Chiral XY chain in the potential 0.4(1 − cos 2x) + 0.1(1 − cos 3x)

An infinite classical chain has planar spins at angles xᵢ, and H = Σ [W(xᵢ₊₁ − xᵢ) + V(xᵢ)], with W(d) = 1 − cos(d − a) and V(x) = 0.4(1 − cos 2x) + 0.1(1 − cos 3x). Bound the least energy per site, E₀, over all configurations and mean twists, for a = 35°, 65°, 95°, 105°, 150° and 170°.

Bounds are rounded outwards (lower ones down, upper ones up). Gaps come from the printed bounds.

Give the link from x to y the energy W(y − x) + (V(x) + V(y))/2 + u(y) − u(x). For any bounded u the last two terms telescope, so the cheapest link bounds E₀ from below. The symmetry (x, y) → (−y, −x) allows an odd u, so take u = Σ bₘ sin mx, with m = 1 to n. A linear program chooses the bₘ, and interval arithmetic on a refined grid, with a bound on the curvature between its points, proves each minimum. By periodicity only |y − x − a| ≤ π matters.

For a = 35°, the trial state, from a search of periodic ones, has every x = 0°. It gives E₀ ≤ 0.18085, while states with mean steps of 51.4° and 60° lie 147% and 176% higher (such comparisons use unrounded energies, and omit rivals with periods over 7 sites, which can lie closer or slightly lower). With u = 0 a cheapest link runs from about −11° to 11°, and changes sin x by 0.38, which a chain cannot do on average. Percentages are relative to the upper bound.

n | bₘ | lower bound | gap
0 | – | 0.0708 | 61%
1 | 0.17 | 0.1258 | 30%
2 | 0.3216, 0.1230 | 0.18083 | 0.011%

For a = 65°, the trial state takes x = 32.3°, 125.9°, 180°, 234.1°, 327.7°, 360° and repeats 360° further on, a mean step of 60°. It gives E₀ ≤ 0.42289, while states with mean steps of 72° and 51.4° lie 0.99% and 4.1% higher. With u = 0 a cheapest link runs from about −21° to 21°, and changes sin x by 0.72.

n | bₘ | lower bound | gap
0 | – | 0.236 | 44%
1 | 0.038 | 0.263 | 38%
2 | 0.066, 0.096 | 0.3933 | 7.0%
3 | 0.0942, 0.0989, −0.0112 | 0.3952 | 6.5%
5 | not listed | 0.41852 | 1.0%
8 | not listed | 0.42164 | 0.30%

For a = 95°, the trial state takes x = 27.2°, 139.4°, 220.6°, 332.8° and repeats 360° further on, a mean step of 90°. It gives E₀ ≤ 0.40909, while states with mean steps of 102.9° and 120° lie 2.2% and 7.9% higher. With u = 0 a cheapest link runs from about 16° to 130°, and changes sin x by 0.49.

n | bₘ | lower bound | gap
0 | – | 0.3428 | 16%
1 | 0.04 | 0.3609 | 12%
2 | −0.029, −0.038 | 0.3769 | 7.9%
3 | 0.071, −0.013, −0.065 | 0.3980 | 2.7%
5 | not listed | 0.40684 | 0.55%
8 | not listed | 0.40908 | 0.0024%

For a = 105°, the trial state takes x = 0°, 132.1°, 227.9° and repeats 360° further on, a mean step of 120°. It gives E₀ ≤ 0.38404, while states with mean steps of 102.9° and 90° lie 6.4% and 13% higher. With u = 0 a cheapest link runs from about 14° to 136°, and changes sin x by 0.45.

n | bₘ | lower bound | gap
0 | – | 0.2895 | 25%
1 | 0.1 | 0.3213 | 16%
2 | −0.03, −0.07 | 0.3645 | 5.1%
3 | 0.016, −0.064, −0.047 | 0.37573 | 2.2%
5 | not listed | 0.38394 | 0.026%

For a = 150°, the trial state takes x = 0°, 180° and repeats 360° further on, a mean step of 180°. It gives E₀ ≤ 0.23398, while states with mean steps of 154.3° and 144° lie 34% and 49% higher. With u = 0 a cheapest link runs from about 5° to 162°, and changes sin x by 0.22.

n | bₘ | lower bound | gap
0 | – | 0.129 | 45%
1 | 0.08 | 0.1388 | 41%
2 | 0, −0.25 | 0.23397 | 0.0043%

For a = 170°, the trial state takes x = 0°, 180° and repeats 360° further on, a mean step of 180°. It gives E₀ ≤ 0.11520, while states with mean steps of 154.3° and 144° lie 193% and 273% higher. With u = 0 a cheapest link runs from about 2° to 174°, and changes sin x by 0.070.

n | bₘ | lower bound | gap
0 | – | 0.1032 | 10%
1 | 0.03 | 0.1043 | 9.5%
2 | 0.001, −0.084 | 0.11518 | 0.017%

The lower bounds took 6 s.